Delsarte–Yudin bounds for 17 particles on the sphere S⁵ with the double-Gaussian potential exp(−r²) − 0.5 exp(−3r²)

N = 17 classical particles lie on the unit sphere in ℝ⁶, and r is the chord between two. The energy E sums exp(−r²) − 0.5 exp(−3r²) over all 136 pairs, and E₀ is its minimum. Particles may coincide.

Bounds are rounded outwards (lower ones down, upper ones up). Gaps and the slack on the trial come from the printed bounds, and shares of the slack are rounded so that they add up.

Write exp(−r²) − 0.5 exp(−3r²) as f(t), with t = x·y = 1 − r²/2. The zonal polynomials of S⁵ are P₁ = t, P₂ = (6t² − 1)/5, P₃ = (8t³ − 3t)/5, P₄ = (80t⁴ − 48t² + 3)/35, P₅ = (24t⁵ − 20t³ + 3t)/7, … By the addition theorem, each structure factor S_k = 1 + (2/17) Σ_pairs P_k(t) is a sum of squares. For h = Σ c_k P_k,
E = 144.5 c₀ − 8.5 h(1) + Σ_pairs (f − h) + 8.5 Σ_(k≥1) c_k S_k,
so E₀ ≥ 144.5 c₀ − 8.5 h(1) if h ≤ f and c₁, c₂, … ≥ 0. Numerically f = 0.174 + 0.296 P₁ + 0.183 P₂ + 0.0232 P₃ − 0.0516 P₄ − 0.0559 P₅ − 0.0366 P₆ + … The negative P₄ term rules out h = f.

Linear programs find h, and interval arithmetic proves h ≤ f. The dual optimum (uncertified) gives a particle w partners at each contact point t, and its first negative S_k shows the least degree worth trying next.
degree | t (w) with w ≥ 0.01 | f(t) | lower bound | next S_k ≤ −0.002 (k ≤ 14) | seconds
1 | −0.063 (16) | 0.118 | 16.12 | S₂ = −2.1 | 0.03
2 | −1 (0.52), −0.112 (14.3), 1 (1.1) | 0.018, 0.108, 0.5 | 17.998 | – | 0.02

The best of 300 descents puts the particles on 10 sites, to within r = 0.02: 7 sites holding 2 and 3 sites holding 1. Pairs of sites lie at t = −0.992 (×3), −0.310 (×6), −0.085 (×3), −0.069 (×12), 0.002 (×6), 0.082 (×12), 0.088 (×3). Its S_k start 0.0030, 0.020, 1.7, 3.3, 0.90, 2.1. Its verified energy gives 17.998 ≤ E₀ ≤ 18.207. Random positions average 23.609, so the correlation energy (the amount that the upper bound saves) is 5.402. Relative to the correlation energy, the gap is 39% at degree 1 and 3.9% at 2.

A short certificate is exactly
h = 0.1539 + 0.241 P₁ + 0.105 P₂,
with h ≤ f proved on 8 subintervals. It has h(1) = 0.4999 against f(1) = 0.5, so E₀ ≥ 17.989. Its slack on the trial is 0.218. From unrounded values, the S_k supply 10.9% of that, including S₁ (2.8%) and S₂ (8.1%). The table shares out the rest, assigning the trial's pairs to the nearest local minimum of f − h.
t | P₁, P₂ | f | h | pairs | share of slack
−1 | −1, 1 | 0.0183 | 0.0179 | 6 | 2.1%
−0.111 | −0.111, −0.185 | 0.1078 | 0.1077 | 123 | 86.7%
1 | 1, 1 | 0.5000 | 0.4999 | 7 | 0.3%

The same h gives E₀ ≥ 0.07695N² − 0.24995N for every N.
N | lower | trial's sites × occupancy | upper
15 | 13.564 | 5×2 + 5×1 | 13.813
16 | 15.700 | 5×2 + 6×1 | 15.968
17 | 17.989 | 7×2 + 3×1 | 18.207
18 | 20.432 | 6×2 + 6×1 | 20.665
19 | 23.029 | 7×2 + 5×1 | 23.308

Must particles come close? If all pairs have r ≥ r₀, h ≤ f is only needed there, and degree 14 gives E ≥ 18.016 for r₀ = 0.05, E ≥ 18.065 for r₀ = 0.1 and E ≥ 18.217 for r₀ = 0.2. The last exceeds the upper bound, so every ground state has a pair with r < 0.2.